Is the CCSD density matrix that of any state? Singlet mercaptocarbene (HCSH) with C–S at 3.3 Å, (10e, 8o)

The model geometry, chosen for the singlet, is planar Cs, with these bond lengths in Å: C–S 1.66; C–H1 1.12; S–H2 1.37. Angles: H1–C–S 102°, H2–S–C 101°. Dihedral: H1–C–S–H2 180°. From there C–S is set to 3.3 Å, the pieces moving rigidly. H is the Coulomb Hamiltonian of 10 electrons in the 8 natural orbitals of a ¹A′ CASSCF/cc-pVDZ solution, with 7 inner orbitals (6 a′, 1 a″) kept full. This finite model is defined by its integrals in double precision, and its lower bounds say nothing about the continuum.

Orbitals (Cs labels; main atomic weights):
1 (a′): S 3s
2 (a″): S 3pπ
3 (a′): σ(C–H1); H1 1s 44%, C 2p 30%
4 (a′): on C; C 2s 63%, C 2p 35%
5 (a′): σ(C–S); S 3p 53%, C 2p 47%
6 (a′): σ*(C–S); C 2p 53%, S 3p 46%
7 (a″): C 2pπ
8 (a′): σ*(C–H1); H1 1s 53%, C 2p 33%

The determinant Φ with occupations |22222000⟩ lies at −436.2424 hartree. E is H's lowest singlet eigenvalue, in millihartree (mEh) from there, and −E will be called the correlation energy. Which positivity conditions do the CCSD moments break, and does that take the CCSD energy below E?

Energy bounds are rounded outwards (lower ones down, upper ones up), and the Hartree–Fock, MP2, CCSD and CCSD(T) energies towards E. The bounds' gaps, and the percentages that follow, come from the printed numbers.

⟨H⟩ is linear in the one- and two-electron density matrices (the moments), so its minimum under conditions that every state obeys is a lower bound, here certified in interval arithmetic. The minimizing moments are called the optimum. With annihilators a, occupations n = a†a and their total N, ⟨B†B⟩ ≥ 0 for any linear combination B of monomials aa (D), a†a† (Q) or a†a (G). For aaa (T1) or a†aa (T2), the three-electron terms cancel in ⟨B†B + BB†⟩ ≥ 0. The moments are spin-invariant, and obey the sum rules ⟨X(N − 10)⟩ = ⟨XS_z⟩ = 0 for X = 1 or a†a.

Full CI (616 ¹A′ functions) gives a state Ψ with the leading weights |22222000⟩ 0.663, |22220200⟩ 0.289, |22202020⟩ 0.022, |22200220⟩ 0.0094, |22022002⟩ 0.0050, |22020202⟩ 0.0023. Another singlet lies only about 16 mEh higher, so an optimum may resemble a mixture of states more than Ψ. Ψ proves E ≤ −160.224 and is numerically exact, so a lower bound's gap to that is its own slack. MP2, CCSD (iterated from the CISD amplitudes) and CCSD(T) are floating-point values for the same H, on the restricted Hartree–Fock solution that Φ relaxes to. Its HOMO–LUMO gap is 0.24 hartree. In mEh from Φ, it lies at −6.624, MP2 at −93.751, CCSD at −159.525 and CCSD(T) at −160.760.

The CCSD moments are symmetrized matrix elements between its left (Λ) and right states. They obey the sum rules and give its energy, but since the two states differ, squares need not be positive. Like the optima, they are uncertified. In this selection, n with no arrow counts both spins.
rounded mean of | Ψ | CCSD | DQG+T1+T2 | DQG
n₁ | 2.000 | 2.000 | 2.000 | 2.000
n₂ | 1.999 | 2.000 | 1.997 | 1.987
n₃ | 1.979 | 1.979 | 1.979 | 1.971
n₄ | 1.930 | 1.931 | 1.929 | 1.915
n₅ | 1.391 | 1.387 | 1.392 | 1.402
n₆ | 0.609 | 0.613 | 0.610 | 0.607
n₇ | 0.068 | 0.066 | 0.069 | 0.089
n₈ | 0.024 | 0.024 | 0.024 | 0.030
a†₆↑a†₆↓a₅↓a₅↑ | −0.457 | −0.459 | −0.456 | −0.444
a†₇↑a†₇↓a₄↓a₄↑ | −0.175 | −0.175 | −0.175 | −0.188
a†₈↑a†₈↓a₃↓a₃↑ | −0.086 | −0.087 | −0.086 | −0.104

An eigenvalue is the least value of a condition's mean square over B with coefficients of norm 1. For the CCSD moments:
condition | eigenvalue | its operator B
D | −0.00077 | 0.74 a₇↓a₇↑ − 0.52 a₆↓a₆↑ − 0.35 a₅↓a₅↑ + 0.13 a₄↓a₄↑ + 0.13 a₈↓a₆↑ + …
Q | −0.00091 | 0.55 a†₄↑a†₅↓ − 0.55 a†₄↓a†₅↑ − 0.53 a†₄↑a†₄↓ − 0.23 a†₅↑a†₅↓ − 0.17 a†₆↑a†₆↓ + …
G | −0.0010 | 0.41 a†₃↑a₈↑ + 0.41 a†₃↓a₈↓ − 0.36 a†₅↑a₆↑ − 0.36 a†₅↓a₆↓ + 0.30 a†₄↑a₆↑ + …
T1 | −0.00080 | 0.71 a₇↓a₇↑a₂↑ − 0.54 a₆↓a₆↑a₂↑ − 0.36 a₅↓a₅↑a₂↑ + 0.13 a₈↓a₆↑a₂↑ − 0.13 a₈↑a₆↓a₂↑ + …
T2 | −0.0079 | 0.57 a†₅↓a₆↓a₆↑ − 0.44 n₆↓a₅↑ − 0.44 n₆↑a₅↑ + 0.37 n₅↓a₅↑ − 0.13 n₇↑a₅↑ + …

CCSD violates D, for example on orbitals 6 [σ*(C–S)] and 7 [C 2pπ]. For B = a₇↑a₆↑, B†B = n₆↑n₇↑ has the mean 0.01021 in Ψ, but −0.00017 in CCSD.

CCSD violates Q, for example on orbitals 4 [on C] and 5 [σ(C–S)]. For B = a†₄↑a†₅↑, B†B = (1−n₄↑)(1−n₅↑) = 1 − n₄↑ − n₅↑ + n₄↑n₅↑ has the mean 0.01031 in Ψ, but −0.00012 in CCSD.

CCSD violates G, for example on orbitals 4 [on C], 5 [σ(C–S)] and 7 [C 2pπ]. Take B₁ = a†₄↑a₇↓ and B₂ = a†₅↑a₇↓.
rounded mean of | Ψ | CCSD
B₁†B₁ = (1−n₄↑)n₇↓ = n₇↓ − n₄↑n₇↓ | 0.03241 | 0.03226
B₂†B₂ = (1−n₅↑)n₇↓ = n₇↓ − n₅↑n₇↓ | 0.01054 | 0.00017
B₁†B₂ = −n₇↓a†₅↑a₄↑ | 0.00258 | 0.00344
In the last column the cross term's size exceeds the Cauchy–Schwarz limit √(0.03226×0.00017) = 0.00234. For B = B₁ − 7B₂, ⟨B†B⟩ = 0.03226 + 49×0.00017 − 14×0.00344 = −0.00757, against 0.51275 in Ψ.

CCSD violates T1, for example on orbitals 2 [S 3pπ], 6 [σ*(C–S)] and 7 [C 2pπ]. For B = a₇↓a₆↑a₂↑ (braces are anticommutators), {B†, B} = n₂↑n₆↑n₇↓ + (1−n₂↑)(1−n₆↑)(1−n₇↓) = 1 − n₂↑ − n₆↑ − n₇↓ + n₂↑n₆↑ + n₂↑n₇↓ + n₆↑n₇↓ has the mean 0.0106 in Ψ, but −0.0002 in CCSD.

CCSD violates T2, for example on orbitals 4 [on C], 5 [σ(C–S)] and 6 [σ*(C–S)]. Take B₁ = a†₆↓a₅↓a₅↑, B₂ = n₄↑a₆↑ and B₃ = n₆↓a₆↑, with {B₁†, B₂} = 0.
rounded mean of | Ψ | CCSD
{B₁†, B₁} = n₅↑n₅↓(1−n₆↓) + (1−n₅↑)(1−n₅↓)n₆↓ = n₆↓ + n₅↑n₅↓ − n₅↑n₆↓ − n₅↓n₆↓ | 0.9953 | 0.9961
{B₂†, B₂} = n₄↑n₆↑ + n₄↑(1−n₆↑) | 0.9651 | 0.9654
{B₃†, B₃} = n₆↑n₆↓ + (1−n₆↑)n₆↓ | 0.3045 | 0.3064
{B₁†, B₃} = a†₅↑a†₅↓a₆↓a†₆↓a₆↓a₆↑ = a†₅↑a†₅↓a₆↓a₆↑ | −0.4569 | −0.4590
{B₂†, B₃} = n₄↑n₆↑n₆↓ + n₄↑(1−n₆↑)n₆↓ = n₄↑n₆↓ | 0.2940 | 0.3064
For B = 4B₁ − 3B₂ + 9B₃, the last column gives ⟨B†B + BB†⟩ = 16×0.9961 + 9×0.9654 + 81×0.3064 − 72×0.4590 − 54×0.3064 = −0.1490, against 0.5024 in Ψ.

The lower bounds L are:
conditions | L | gap over −E | seconds
DQ | −518.100 | 223% | 0.3
DQG | −170.113 | 6.2% | 0.5
DQG+T1 | −163.898 | 2.3% | 1.1
DQG+T1+T2 | −160.390 | 0.10% | 8.0
Each comes with an identity ⟨H⟩ − L = a sum of squares, which holds for any moments that obey the sum rules. Split by condition, the certificates found give, in mEh:
certificate | moments | D | Q | G | T1 | T2 | rounding | ⟨H⟩ − L
DQ | Ψ | 54.823 | 303.052 | – | – | – | 0.001 | 357.876
DQ | CCSD | 55.242 | 303.333 | – | – | – | 0.000 | 358.575
DQG | Ψ | 0.888 | 1.683 | 7.317 | – | – | 0.001 | 9.889
DQG | CCSD | 0.737 | 1.909 | 7.942 | – | – | 0.000 | 10.588
DQG+T1 | Ψ | 0.032 | 0.316 | 1.205 | 2.120 | – | 0.001 | 3.674
DQG+T1 | CCSD | 0.059 | 0.418 | 1.625 | 2.272 | – | −0.001 | 4.373
DQG+T1+T2 | Ψ | 0.007 | 0.013 | 0.013 | 0.000 | 0.132 | 0.001 | 0.166
DQG+T1+T2 | CCSD | 0.031 | 0.032 | 0.157 | 0.000 | 0.645 | 0.000 | 0.865

CCSD is at least 0.699 mEh above E (about 0.44% of −E), although no state has its moments. Only DQG+T1+T2 shows that CCSD(T) is below E, and puts it at least 0.370 mEh below (about 0.23% of −E). MP2 is at least 66.473 mEh above E (about 41% of −E).